Inner projections for two charged anyons with statistics parameter 1/3 in a trap

Two anyons in a plane gain the phase exp(iπα), α = 1/3, on exchange, and their wavefunction vanishes at contact. They have H = ½(p₁² + p₂² + r₁² + r₂²) + V in oscillator units, with V = 0.8/r at distance r. E is the second level with relative angular momentum −2 + α and an unexcited centre of mass.

Bounds are rounded outwards (lower ones down, upper ones up). Gaps come from the printed numbers.

Write the state as f(r) times the free r^(5/3) exp(−r²/4). On f, H = 11/3 + K + V, and means ⟨…⟩ have the weight r^(13/3) exp(−r²/2). Here Krᵏ = k rᵏ − k(k + 10/3) rᵏ⁻², so Kr = −(13/3)/r + r and Kr² = −32/3 + 2r². Its levels are 0, 2, 4, 6, … ⟨Krᵏ⟩ = 0 and ⟨r⟩ = μ = √2 Γ(19/6)/Γ(8/3) ≈ 2.204228 give ⟨r⁻¹⟩ = (3/13)μ, ⟨r²⟩ = 16/3, ⟨r³⟩ = (19/3)μ, ⟨r⁴⟩ = 352/9 and ⟨r⁵⟩ = (475/9)μ.

Schwarz's inequality gives V ≥ |g⟩⟨g|/⟨g²/V⟩ for any g. Choosing g = (K − ε)f makes this weaker repulsion solvable: it lifts as many of K's levels above ε as the quadratic form G = ⟨fg⟩ + ⟨g²/V⟩ has negative directions. Try f = 1 − (3/16)r², with Kf = 2 − (3/8)r² and 1/V = r/0.8:
⟨f²⟩ = ⟨1 − (3/8)r² + (9/256)r⁴⟩ = 1 − 2 + 11/8 = 3/8
⟨rf²⟩ = ⟨r − (3/8)r³ + (9/256)r⁵⟩ = μ − (19/8)μ + (475/256)μ = (123/256)μ.
So G ≈ 1.3238(ε − 2)² − 0.37500(ε − 2), negative from 2.000 to 2.283. Hence E − 11/3 ≥ 2.283.

At ε = 2.356, one of two levels must be lifted:
f = 1 + 0.39r − 0.34r²
g ≈ −1.69/r + 1.27067 − 0.52884r + 0.12104r² (used unrounded)
⟨fg⟩ ≈ ⟨−1.69/r + 0.611567 + 0.54132r − 0.517234r² + 0.227011r³ − 0.0411536r⁴⟩ ≈ −0.25393
⟨g²/V⟩ ≈ ⟨3.57013/r − 5.36857 + 4.25259r − 2.19134r² + 0.734093r³ − 0.160027r⁴ + 0.0183134r⁵⟩ ≈ 0.25363.
G ≈ −0.00030 < 0, so E − 11/3 ≥ 2.356. Bazley's projection on 2, 3, 4, 8 and 16 of K's eigenfunctions gives 2.310, 2.343, 2.352, 2.3608 and 2.36265.

Building f from the first n of 1, r, r², …, with Rayleigh–Ritz in the same, encloses E − 11/3. Gaps are relative to V's shift of this level, about 0.363.
n | lower | upper | gap | time
3 | 2.3566 | 2.3639 | 2.0% | 10 ms
4 | 2.363111 | 2.363170 | 0.016% | 10 ms
6 | 2.363166549 | 2.363166601 | 1.4×10⁻⁵% | 20 ms
So 6.029833215 ≤ E ≤ 6.029833268.